The order of the levels of a model metal cluster of 92 electrons with a flat centre

In the continuum in three dimensions, H = −½∇² + V(r) in atomic units, with V(r) = −0.22/(1 + e^((r − 18)/0.8)). The parameters are round model values. A level's label starts with its number of radial nodes plus one. In what order do the bound levels come, as 92 spin-½ particles fill them, and how short a proof does each step have?

Bounds are rounded outwards (lower ones down, upper ones up), and each staircase's heights away from the curve that it bounds, sometimes with an extra margin. Gaps between levels come from the printed numbers.

At a fixed energy ε, the reduced radial function obeys w″ = Qw, with Q = ℓ(ℓ + 1)/r² + 2(V − ε). By Sturm's theorem its zeros count the sector's levels below ε, and raising Q can only remove zeros. So a staircase above Q can prove that one level is below ε, and a staircase below Q that the next is above. The table lists consecutive levels from a validated integration, leaving out the deepest, with the running number of states. It then gives the gap to the next level, between the middles of their intervals and relative to the lower one's binding energy, a separating ε, and the fewest steps found for the two staircases, with at most 60 each and round radii.

level | E between | states | gap | ε | steps
2s | −0.1642 and −0.1641 | 20 | 8.2% | −0.16 | 7 + 7
1f | −0.1508 and −0.1507 | 34 | 9.2% | −0.144 | 16 + 15
2p | −0.1369 and −0.1368 | 40 | 8.1% | −0.131 | 24 + 17
1g | −0.1258 and −0.1257 | 58 | 15% | −0.116 | 13 + 15
2d | −0.10665 and −0.10664 | 68 | 6.6% | – | none found
3s | −0.09962 and −0.09961 | 70 | 1.8% | – | none found
1h | −0.09778 and −0.09777 | 92 | 24% | −0.086 | 12 + 14
2f | −0.07385 and −0.07384 | 106 | 9.3% | – | none found
1i | −0.06701 and −0.06700 | 132 | 5.9% | – | none found
3p | −0.06304 and −0.06303 | 138 | – | – | –
In this model the 92 particles close the 1h shell, at least 0.0239 below 2f.

Two of these pairs of staircases are written out below. On a step of height ±k², let a be k times its length. Then y = w′/w becomes k(y + k tanh a)/(k + y tanh a) for +k², and k(y − k tan a)/(k + y tan a) for −k². w starts at zero, and the last step adds a zero if it's entered with y < −k. A wall is an infinitely high step, which starts w at zero or ends the count. Each row gives the radius where a step ends, its height (proved in interval arithmetic), a, the new y and the zeros so far. The proof itself uses unrounded a and y.

For 1g < −0.116, Q = 20/r² + 0.232 − 0.44/(1 + e^(1.25r − 22.5)), and a staircase above Q must give at least one zero:
r | height | a | y | zeros
5.8 | wall | – | ∞ | 0
8 | 0.387 | 1.369 | 0.7082 | 0
9.4 | 0.105 | 0.4537 | 0.4386 | 0
10.5 | 0.019 | 0.1516 | 0.3106 | 0
11.5 | −0.026 | 0.1612 | 0.2165 | 0
12.5 | −0.056 | 0.2366 | 0.1306 | 0
13.5 | −0.079 | 0.2811 | 0.04364 | 0
16 | −0.096 | 0.7746 | −0.2281 | 0
16.5 | −0.076 | 0.1378 | −0.3009 | 0
17 | −0.04 | 0.1000 | −0.3781 | 0
17.5 | 0.011 | 0.05244 | −0.4593 | 0
18.5 | 0.138 | 0.3715 | −0.5838 | 0
∞ | 0.271 | – | k ≈ 0.5206 | 1

For 2d > −0.116, Q = 6/r² + 0.232 − 0.44/(1 + e^(1.25r − 22.5)), and a staircase below Q must give at most one zero:
r | height | a | y | zeros
3.4 | 0.311 | 1.896 | 0.5834 | 0
4.5 | 0.088 | 0.3263 | 0.4179 | 0
5.4 | −0.003 | 0.04930 | 0.3016 | 0
6.2 | −0.052 | 0.1824 | 0.2087 | 0
7.1 | −0.089 | 0.2685 | 0.1061 | 0
7.9 | −0.112 | 0.2677 | 0.01319 | 0
9 | −0.134 | 0.4027 | −0.1406 | 0
10.5 | −0.154 | 0.5886 | −0.5291 | 0
16 | −0.175 | 2.301 | −0.02554 | 1
17 | −0.152 | 0.3899 | −0.1909 | 1
17.5 | −0.09 | 0.1500 | −0.2614 | 1
18 | −0.036 | 0.09487 | −0.3216 | 1
18.5 | 0.03 | 0.08660 | −0.3652 | 1
19.5 | 0.096 | 0.3098 | −0.4212 | 1
∞ | 0.189 | – | k ≈ 0.4347 | 1

For 1h < −0.086, Q = 30/r² + 0.172 − 0.44/(1 + e^(1.25r − 22.5)), and a staircase above Q must give at least one zero:
r | height | a | y | zeros
6.8 | wall | – | ∞ | 0
9.1 | 0.381 | 1.420 | 0.6939 | 0
10.5 | 0.095 | 0.4315 | 0.4277 | 0
11.5 | 0.005 | 0.07071 | 0.3032 | 0
12.5 | −0.041 | 0.2025 | 0.2001 | 0
13.5 | −0.075 | 0.2739 | 0.1022 | 0
14.5 | −0.101 | 0.3178 | −0.002107 | 0
16 | −0.117 | 0.5131 | −0.1955 | 0
17 | −0.066 | 0.2569 | −0.3287 | 0
17.5 | −0.016 | 0.06325 | −0.4030 | 0
18.5 | 0.107 | 0.3271 | −0.4907 | 0
∞ | 0.232 | – | k ≈ 0.4817 | 1

For 2f > −0.086, Q = 12/r² + 0.172 − 0.44/(1 + e^(1.25r − 22.5)), and a staircase below Q must give at most one zero:
r | height | a | y | zeros
4.7 | 0.275 | 2.465 | 0.5320 | 0
6 | 0.065 | 0.3314 | 0.3680 | 0
6.9 | −0.016 | 0.1138 | 0.2653 | 0
7.8 | −0.071 | 0.2398 | 0.1609 | 0
8.6 | −0.106 | 0.2605 | 0.06554 | 0
9.6 | −0.138 | 0.3715 | −0.07408 | 0
11 | −0.169 | 0.5755 | −0.3859 | 0
16.5 | −0.206 | 2.496 | −0.02698 | 1
17 | −0.166 | 0.2037 | −0.1127 | 1
17.5 | −0.129 | 0.1796 | −0.1886 | 1
18 | −0.076 | 0.1378 | −0.2507 | 1
18.5 | −0.011 | 0.05244 | −0.2929 | 1
19.5 | 0.053 | 0.2302 | −0.3382 | 1
∞ | 0.145 | – | k ≈ 0.3808 | 1